Free energy of the Ising model with couplings of both signs on the square lattice with third neighbours

The infinite square lattice with third neighbours has a site at each integer (x,y). Sites that differ by (1,0) or (0,1) share a bond of type 1, and those that differ by (2,0) or (0,2) share a bond of type 2. Each site has a spin + or −, and δᵢⱼ is 1 for equal spins and 0 otherwise. The Boltzmann weight has a factor (5/6)^δᵢⱼ for each bond of type 1 and (8/7)^δᵢⱼ for each bond of type 2. Up to a shift of the energy's zero, that is H = −ΣJσᵢσⱼ with βJ₁ = −0.091 and βJ₂ = 0.067. Z sums these weights on a box of N sites with free boundaries. Bound p = lim (ln Z)/N, which is −βf per site.

Bounds are rounded outwards (lower ones down, upper ones up). Gaps and percentages come from the printed numbers, unless stated otherwise.

The best product state found is uniform. By Gibbs–Bogoliubov, p is at least any state's entropy plus its mean log weight, here ln 2 + ln(5/6) + ln(8/7), so p ≥ 0.6443.

Order the sites by y, then x, and write the weight as a product of one factor W per site, which depends on that site and on a few earlier ones, its shield. Summing over the last site turns its W into a number R(shield), and so on backwards, so each site multiplies Z by between min R and max R. Moving a positive factor from some sites in one W to their translates in another leaves p unchanged, and can make R more even. Site 0 is the origin, and its shield is the first k of 1, 2, … = (−1,0), (−2,0), (0,−1), (0,−2), (1,−1), (2,−1), (1,−2), (2,−2), (3,−1), (3,−2), (−1,−1), (4,−1), (−2,−1), (4,−2). Shield states are listed up to reversing all spins.

With nothing moved, only the sites that interact with site 0 matter.
W = (5/6)^(δ₀₁ + δ₀₃) · (8/7)^(δ₀₂ + δ₀₄), so R(++++) = 0.907 + 1 = 1.907, R(+++−) = R(+−++) = 0.794 + 1.143 = 1.937, R(++−+) = R(+−−−) = 1.0884 + 0.8333 ≈ 1.922, R(++−−) = R(+−−+) = 2×0.9524 ≈ 1.905, R(+−+−) = 0.6944 + 1.3061 ≈ 2.001.
Hence, rounding outwards, 1.904 ≤ e^p ≤ 2.001, and 0.643 ≤ p ≤ 0.694.

At k = 5, move factors from 1,2 to 0,1; 1,3 to 0,5 and 3,4 to 0,3.
W = (5/6)^(δ₀₁ + δ₀₃) · (8/7)^(δ₀₂ + δ₀₄) · (66/67)^(δ₀₁ + δ₀₃ − δ₁₂ − δ₃₄) · (34/33)^(δ₀₅ − δ₁₃), so R(+++++) = 1.907, R(++++−) = 1.911, R(+++−+) = R(+−+++) = 1.908, R(+++−−) = R(+−++−) = 1.919, R(++−++) = R(+−−−−) = 1.955, R(++−+−) = R(+−−−+) = 1.947, R(++−−+) = R(++−−−) = 0.996 + 0.967 = 1.963, R(+−+−+) = 1.942, R(+−+−−) = 1.960, R(+−−++) = R(+−−+−) = 0.967 + 0.938 = 1.905.
Hence, rounding outwards, 1.904 ≤ e^p ≤ 1.963, and 0.643 ≤ p ≤ 0.675.

Next, arbitrary moved factors are optimized for each side separately, the lower one by a local search. The upper bound is then the Markov entropy decomposition, which replaces the entropy per site by that of a site given its shield. Gaps are relative to Δ = p − 0.6444, the gain over uniformly random states, which is 0.0142 at the midpoint of the best bounds.
k | shield states | p ≥ | p ≤ | gap/Δ | time
4 | 8 | 0.644 | 0.675 | 218% | 0.04 s
5 | 16 | 0.645 | 0.674 | 204% | 0.05 s
6 | 32 | 0.651 | 0.668 | 120% | 0.06 s
7 | 64 | 0.652 | 0.666 | 99% | 0.09 s
8 | 128 | 0.6567 | 0.6610 | 30% | 0.1 s
10 | 512 | 0.6573 | 0.6600 | 19% | 0.3 s
12 | 2,048 | 0.6577 | 0.6596 | 13% | 0.9 s
14 | 8,192 | 0.65828 | 0.65888 | 4.2% | 30 s

Adding (2,−2) at k = 8 divides the gap by 3.3, while adding (1,−1) at k = 5 removes 6.5% of it. The table's lower bounds first beat the product state's at k = 5. The Bethe approximation, 0.6571, lies 8.3% of Δ below the best lower bound. At k = 10, the upper bound is 0.694 with nothing moved, no better with one-site factors, 0.6601 with pairs, no better with triples and 0.6600 with four-site factors, as with all factors. Leaving one site that doesn't interact with site 0 out of the k = 10 shield raises the unrounded upper bound by these shares of Δ: (1,−1) 33%, (2,−1) 47%, (1,−2) 37%, (2,−2) 31%, (3,−1) 2.4%, (3,−2) 7.2%.

The local distribution that attains the k = 14 upper bound has, uncertified, ⟨δᵢⱼ⟩ = 0.444 on type 1 and ⟨δᵢⱼ⟩ = 0.542 on type 2, against 0.500 and 0.500 in the product state. With the weight (8/7)^(δᵢⱼ) changed to w^(δᵢⱼ), w = 160/147 gives p ≤ 0.60668 and w = 6/5 gives p ≤ 0.71255. As p is convex in ln w, with slope 2⟨δᵢⱼ⟩ on type 2, chords to p ≥ 0.65828 prove 0.528 ≤ ⟨δᵢⱼ⟩ ≤ 0.557, averaged over bonds of type 2.